Temple and Schur bounds for Cu₃Fe as a triangle with a dangling site

Sites 1, 2, 4 are Cu²⁺ (s = 1/2); site 3 is Fe³⁺ (s = 5/2). H = Σ J Sᵢ·Sⱼ over 4 bonds (model values, cm⁻¹):
J = 40 on 1–2, 1–3, 2–3
J = 20 on 3–4
Bound E(S), the lowest energy of total spin S, and find the ground state's spin.

Bounds are rounded outwards (lower ones down, upper ones up), and the squared elements w and the terms of Schur's sum are rounded up. Errors and differences come from the printed numbers.

With S(…) summing spins, H is H₀ = 40 S₁·S₃ + 40 S(1,3)·S₂ + 20 S(1,2,3)·S₄ plus V = −20 S₁·S₄ − 20 S₂·S₄. If S(1,3) and S(1,2,3) have spins a and b, H₀ has Kambe's levels ε = 10 b(b+1) + 10 S(S+1) − 212.5. Piece by piece,
  −20 S₁·S₄ ≥ −20×(1/2)×(1/2) = −5
  −20 S₂·S₄ ≥ −20×(1/2)×(1/2) = −5
So V ≥ −5 − 5 = −10.

By Weyl, a sector's nth level is at least its nth ε − 10; ρ is this bound for n = 2. Its first Kambe state has ⟨H⟩ = η ≥ E, where each bond of V adds J × projection factors × the dot product of the groups it joins. V's squared elements w to other states follow from 6j symbols, and only nonzero ones are listed. Temple gives E ≥ η − Σw/(ρ − η) if η < ρ. The Schur complement gives E ≥ L if L < ρ and Σ w/(ε − 10 − L) ≤ η − L.

S = 2, 3 multiplets: (a, b) = (2, 3/2) at ε = −115, (2, 5/2) at −65, (3, 5/2) at −65.
  η = −115 − 20×(−1/5)×(3/4) − 20×(−1/5)×(3/4) = −109, and ρ = −75.
  To (2, 5/2) at −65: w = (−20 − 6×20)²×1/150 < 130.67
  To (3, 5/2) at −65: w = 20²×7/30 < 93.334
  Temple: E ≥ −109 − 224.004/34 ≥ −115.59.
  Schur: L = −114.65 works, as 130.67/39.65 + 93.334/39.65 ≤ 3.2956 + 2.354 = 5.6496 ≤ 5.65.

S = 1, 1 multiplet: (a, b) = (2, 3/2) at ε = −155.
  η = −155 − 20×(−1/5)×(−5/4) − 20×(−1/5)×(−5/4) = −165, which is E.

Diagonalization certifies −113.285 ≤ E(2) ≤ −113.284. Errors from that upper end, relative to η − E ≈ −109 + 113.284 = 4.284, with Schur and Ritz keeping the lowest Kambe states exactly:
  Weyl: ≥ −125 (273%)
  Temple: ≥ −115.59 (54%)
  1 state: ≥ −114.65 (32%), ≤ −109 (100%)

For other spins Weyl gives E(3) ≥ −15 from (2, 5/2), E(4) ≥ 135 from (3, 7/2). So S = 1 is lowest, by between −113.285 + 165 = 51.715 and −113.284 + 165 = 51.716 cm⁻¹.